Moment hierarchy for the spin-1/2 Heisenberg model on the J₁–J₂ honeycomb lattice, J = (1, 1)

Spins 1/2 sit on the infinite J₁–J₂ honeycomb lattice. Its 2D cell has two sites (A1, A2), and A2(−1,0) is A2 shifted by (−1,0) cells. Each cell's nine bonds form two symmetry classes:
class 1, J₁ = 1: A1–A2, A1–A2(−1,0), A1–A2(0,−1) (first neighbours, making a connected net)
class 2, J₂ = 1: A1–A1(1,0), A1–A1(0,1), A1–A1(1,−1), A2–A2(1,0), A2–A2(0,1), A2–A2(1,−1) (second neighbours, making separate nets)
H = Σ J Sᵢ·Sⱼ counts each bond once, with ħ = 1. Bound the ground-state energy per site, e.

Bounds and proved ranges are rounded outwards (lower ends down, upper ends up). Gaps and percentages come from the printed numbers.

Let c₁, c₂ be the means of ⟨S·S⟩ over each class. Then e = 1.5 c₁ + 3c₂. Adding angular momenta shows 3c₂ ≥ −3/4 on a triangle (A1, A1(1,0), A1(1,−1)) and 2c₁ + c₂ ≥ −3/4 on a triangle (A1, A2, A1(1,0)). Multiplying by 0.75 and 0.75 and summing gives e ≥ −1.1250.

Any state bounds e from above. These repeat a unit along the given cell vectors, perhaps with commuting or disjoint gates on top, so that interval arithmetic can evaluate them on the infinite lattice.
optimized unit | repeated by | e ≤
24 unentangled spins | (3,−3) (1,3) | −0.4062
ten spins with 45 commuting gates exp(−iθSᶻSᶻ), one a bond, in local axes | (2,−3) (1,1) | −0.5544
one 16-site cluster | (3,−2) (1,2) | −0.5328
one 16-site cluster joined by four 4-site gates | (2,−2) (1,3) | −0.5721

The matrix ⟨P†Q⟩ over any list of operators is positive semidefinite in every state. A ground state averaged over symmetries keeps its energy, so entries can be equated under translations and 12 point operations, and many vanish or coincide by spin symmetries and time reversal. Optimizing over the remaining entries, or moments, is a semidefinite program, whose dual certificate is verified in interval arithmetic. The list is centred on A1, with 1 included, and reach is the sum of an operator's sites' distances from the centre, in bonds. For example, with A1, A2, A1(1,0) as sites 0 to 2, the matrix's real part, summed over components, includes
P \ Q | S₀ | S₁ | S₂ | iS₀×S₁ | iS₀×S₂
S₀ | 3/4 | c₁ | c₂ | −c₁ | −c₂
S₁ | c₁ | 3/4 | c₁ | c₁ | 0
S₂ | c₂ | c₁ | 3/4 | 0 | c₂
iS₀×S₁ | −c₁ | c₁ | 0 | 3/8 − (1/2)c₁ | (1/2)c₁
iS₀×S₂ | −c₂ | 0 | c₂ | (1/2)c₁ | 3/8 − (1/2)c₂

rung | operators added (how many) | moments | e ≥ | relative gap to −0.5721 | uncertified c₁, c₂ | seconds
1 | Sᵢ to reach 1 (10) | 6 | −1.2188 | 113% | −0.125, −0.344 | <0.1
2 | Sᵢ to reach 3 (64) | 36 | −1.2188 | 113% | −0.125, −0.344 | <0.1
3 | Sᵢ·Sⱼ on bonds to reach 4 (102) | 190 | −0.9401 | 64% | −0.127, −0.250 | 0.2
4 | Sᵢ×Sⱼ on bonds to reach 3 (66) | 362 | −0.7106 | 24% | −0.113, −0.180 | 0.6
5 | rank-2 SᵢSⱼ on bonds to reach 3 (66) | 362 | −0.7106 | 24% | −0.113, −0.180 | 0.7
6 | products of spins two steps apart to reach 2 (126) | 897 | −0.6943 | 21% | −0.113, −0.175 | 2
7 | three-spin products to reach 2 (144) | 1172 | −0.6940 | 21% | −0.113, −0.175 | 5
8 | Sᵢ to reach 6 (235); Sᵢ·Sⱼ on bonds to reach 8 (420); Sᵢ×Sⱼ on bonds to reach 4 (102); rank-2 SᵢSⱼ on bonds to reach 7 (342) | 6876 | −0.6877 | 20% | −0.115, −0.172 | 160
Rank 2 is the symmetric traceless part of the tensor product, and pairs two steps apart get all three products. Three-spin products live on connected triples, as Sᵢ(Sⱼ·Sₖ) and Sᵢ·(Sⱼ×Sₖ). The levels of a six-arm star require 6c₂ ≥ −2, but rungs 1 and 2 have −2.064 and −2.064. Rung 3 has −1.500.

Starting from rung 7's −0.6940, each group of operators is either dropped or extended by one shell, and the extensions' gains were used to choose rung 8:
operators | e ≥ if dropped | next reach (how many) | moments | e ≥ if extended
Sᵢ | −0.7178 | 4 (109) | 1799 | −0.6902
Sᵢ·Sⱼ on bonds | −0.6941 | 5 (177) | 1462 | −0.6937
Sᵢ×Sⱼ on bonds | −0.7124 | 4 (102) | 1471 | −0.6934
rank-2 SᵢSⱼ on bonds | −0.6940 | 4 (102) | 1471 | −0.6940
products of spins two steps apart | −0.7097 | 3 (342) | 2166 | −0.6931
three-spin products | −0.6943 | not run | – | –
Dropping Sᵢ costs most, 0.0238 or 20% of that rung's gap. Of the extensions that were run, that of Sᵢ gains most, 0.0038 or 3.1% of that rung's gap. Adding Sᵢ·Sⱼ on bonds gained 0.2787 at first, but only 0.0001 of that is lost by dropping them now.

Rung 8 raises the −1.1250 worked out above to −0.6877, with a separate certificate that isn't printed. So −0.6877 ≤ e ≤ −0.5721, which is 0.1659 to 0.2815 below the unentangled state's −0.4062. Diagonalizing 20 sites with periods (4,−2) (1,2) gives an uncertified −0.6462. Minimizing and maximizing a mean under rung 7 and e ≤ −0.5721 bounds it too.
symmetry-averaged mean | rung 8, uncertified | best trial state | proved range
c₁ | −0.115 | −0.136 | −0.251 to 0.023
c₂ | −0.172 | −0.123 | −0.203 to −0.065
S·S on A1–A2(1,−1) (2 steps) | 0.115 | not run | −0.098 to 0.241
S·S on A1–A2(1,0) (2 steps) | 0.027 | not run | −0.110 to 0.131
S·S on A1–A2(2,−1) (3 steps) | −0.077 | not run | −0.248 to 0.149
S·S on A1–A2(1,1) (3 steps) | −0.071 | not run | ≥ −0.437
S·S on A1–A2(−2,−2) (4 steps) | 0.079 | not run | not run

At other values of J₂, rung 7 and a state with commuting gates, its repeating unit and angles chosen afresh for each row, give these bounds, beside the rung's uncertified means:
J₂ | e ≥ | e ≤ | relative gap | c₁ | c₂ | S·S on A1–A2(1,−1)
0.25 | −0.4577 | −0.3841 | 19% | −0.34 | 0.07 | −0.03
0.5 | −0.4787 | −0.3914 | 22% | −0.22 | −0.10 | 0.12
0.75 | −0.5716 | −0.4499 | 27% | −0.16 | −0.15 | 0.12
1.25 | −0.8298 | −0.6639 | 25% | −0.09 | −0.19 | 0.10
1.5 | −0.9716 | −0.7826 | 24% | −0.07 | −0.19 | 0.09
2 | −1.2630 | −1.0255 | 23% | −0.06 | −0.20 | 0.08